A particle in a wavy disc with the harmonics 3 and 6

A hard wall follows (1.5ρ cos t, ρ sin t), with ρ = 1 + 0.05 cos 3t + 0.02 cos 6t. Bound the lowest eigenvalue λ of the continuum −∇² inside.

Bounds, including those on the sums u and v, are rounded outwards (lower ones down, upper ones up). Percentages come from the printed bounds.

The area is 1.502175π, so Faber–Krahn gives λ ≥ 3.849. In polar coordinates, these two sums solve −∇²ψ = k²ψ exactly, for k = 2.03 and 2.07:

u = J₀(2.03r) − 0.08 J₁(2.03r) cos θ + 0.58 J₂(2.03r) cos 2θ + 0.23 J₃(2.03r) cos 3θ − 0.32 J₄(2.03r) cos 4θ − 0.01 J₅(2.03r) cos 5θ + 4.5 J₆(2.03r) cos 6θ
v = J₀(2.07r) − 0.08 J₁(2.07r) cos θ + 0.57 J₂(2.07r) cos 2θ + 0.2 J₃(2.07r) cos 3θ − 0.31 J₄(2.07r) cos 4θ − 0.11 J₅(2.07r) cos 5θ + 3.9 J₆(2.07r) cos 6θ

Along the part of the wall that symmetry doesn't repeat, with each term rounded to three decimals and left out if that gives zero:

t | r, θ | u on the wall | v on the wall
0° | 1.605, 0.0° | −0.335 − 0.019 + 0.279 + 0.081 − 0.054 − 0.001 + 0.079 = 0.030 | −0.349 − 0.017 + 0.272 + 0.072 − 0.055 − 0.007 + 0.076 = −0.008
15° | 1.524, 10.1° | −0.290 − 0.024 + 0.265 + 0.065 − 0.035 + 0.029 = 0.010 | −0.308 − 0.022 + 0.259 + 0.058 − 0.036 − 0.004 + 0.028 = −0.025
30° | 1.364, 21.1° | −0.172 − 0.031 + 0.205 + 0.028 − 0.003 − 0.020 = 0.007 | −0.195 − 0.030 + 0.203 + 0.025 − 0.003 + 0.001 − 0.019 = −0.018
45° | 1.230, 33.7° | −0.047 − 0.033 + 0.099 − 0.010 + 0.017 − 0.017 = 0.009 | −0.071 − 0.032 + 0.099 − 0.009 + 0.017 + 0.002 − 0.017 = −0.011
60° | 1.111, 49.1° | 0.080 − 0.029 − 0.034 − 0.033 + 0.016 + 0.004 = 0.004 | 0.055 − 0.028 − 0.034 − 0.030 + 0.017 + 0.001 + 0.004 = −0.015
75° | 1.004, 68.1° | 0.202 − 0.017 − 0.151 − 0.028 + 0.004 = 0.010 | 0.179 − 0.017 − 0.152 − 0.026 − 0.001 − 0.001 + 0.004 = −0.014
90° | 0.980, 90.0° | 0.230 − 0.203 − 0.011 − 0.005 = 0.011 | 0.207 − 0.205 − 0.011 − 0.005 = −0.014
105° | 1.078, 111.9° | 0.117 + 0.017 − 0.164 + 0.034 − 0.001 + 0.006 = 0.009 | 0.093 + 0.016 − 0.165 + 0.031 − 0.001 + 0.001 + 0.006 = −0.019
120° | 1.226, 130.9° | −0.043 + 0.026 − 0.037 + 0.042 + 0.022 + 0.008 = 0.018 | −0.067 + 0.026 − 0.037 + 0.038 + 0.023 − 0.001 + 0.007 = −0.011
135° | 1.320, 146.3° | −0.133 + 0.030 + 0.104 + 0.011 + 0.021 − 0.026 = 0.007 | −0.156 + 0.029 + 0.104 + 0.010 + 0.022 − 0.003 − 0.025 = −0.019
150° | 1.364, 158.9° | −0.172 + 0.031 + 0.205 − 0.028 − 0.003 − 0.020 = 0.013 | −0.195 + 0.030 + 0.203 − 0.025 − 0.003 − 0.001 − 0.019 = −0.010
165° | 1.420, 169.9° | −0.218 + 0.030 + 0.263 − 0.057 − 0.028 + 0.020 = 0.010 | −0.239 + 0.028 + 0.259 − 0.051 − 0.029 + 0.003 + 0.019 = −0.010
180° | 1.455, 180.0° | −0.244 + 0.028 + 0.281 − 0.069 − 0.040 + 0.047 = 0.003 | −0.264 + 0.027 + 0.277 − 0.062 − 0.041 + 0.005 + 0.045 = −0.013

A fine grid with a bound on the second derivative proves u ≥ 0.0029 and v ≤ −0.0074 on the whole wall. As v(0) = 1, a nodal domain of v lies inside, so λ ≤ 2.07² = 4.2849. If u were negative somewhere inside, that nodal domain would have the level 2.03², and so by Faber–Krahn an area of at least 1.403π. For r ≤ 0.35, |Jₘ(x)| ≤ (x/2)ᵐ/m! gives u ≥ J₀(0.7105) − 0.067 > 0. The remaining area 1.379675π is too small. So u is positive, and by Barta λ ≥ 2.03² = 4.1209. Linear programs for the coefficients, which must leave a margin for the gaps in the grid, give:

highest order | lower | upper | gap/upper | time
0 | 2.24 | 6.10 | 63% | 0.2 s
1 | 2.46 | 6.03 | 59% | 0.3 s
2 | 3.83 | 4.47 | 14% | 0.4 s
4 | 4.05 | 4.31 | 6.0% | 0.6 s
7 | 4.155 | 4.216 | 1.4% | 1.0 s
11 | 4.1816 | 4.1887 | 0.17% | 1.3 s
17 | 4.1842 | 4.1861 | 0.045% | 1.9 s

The best lower bound, 4.1842, beats Faber–Krahn by 8.7%.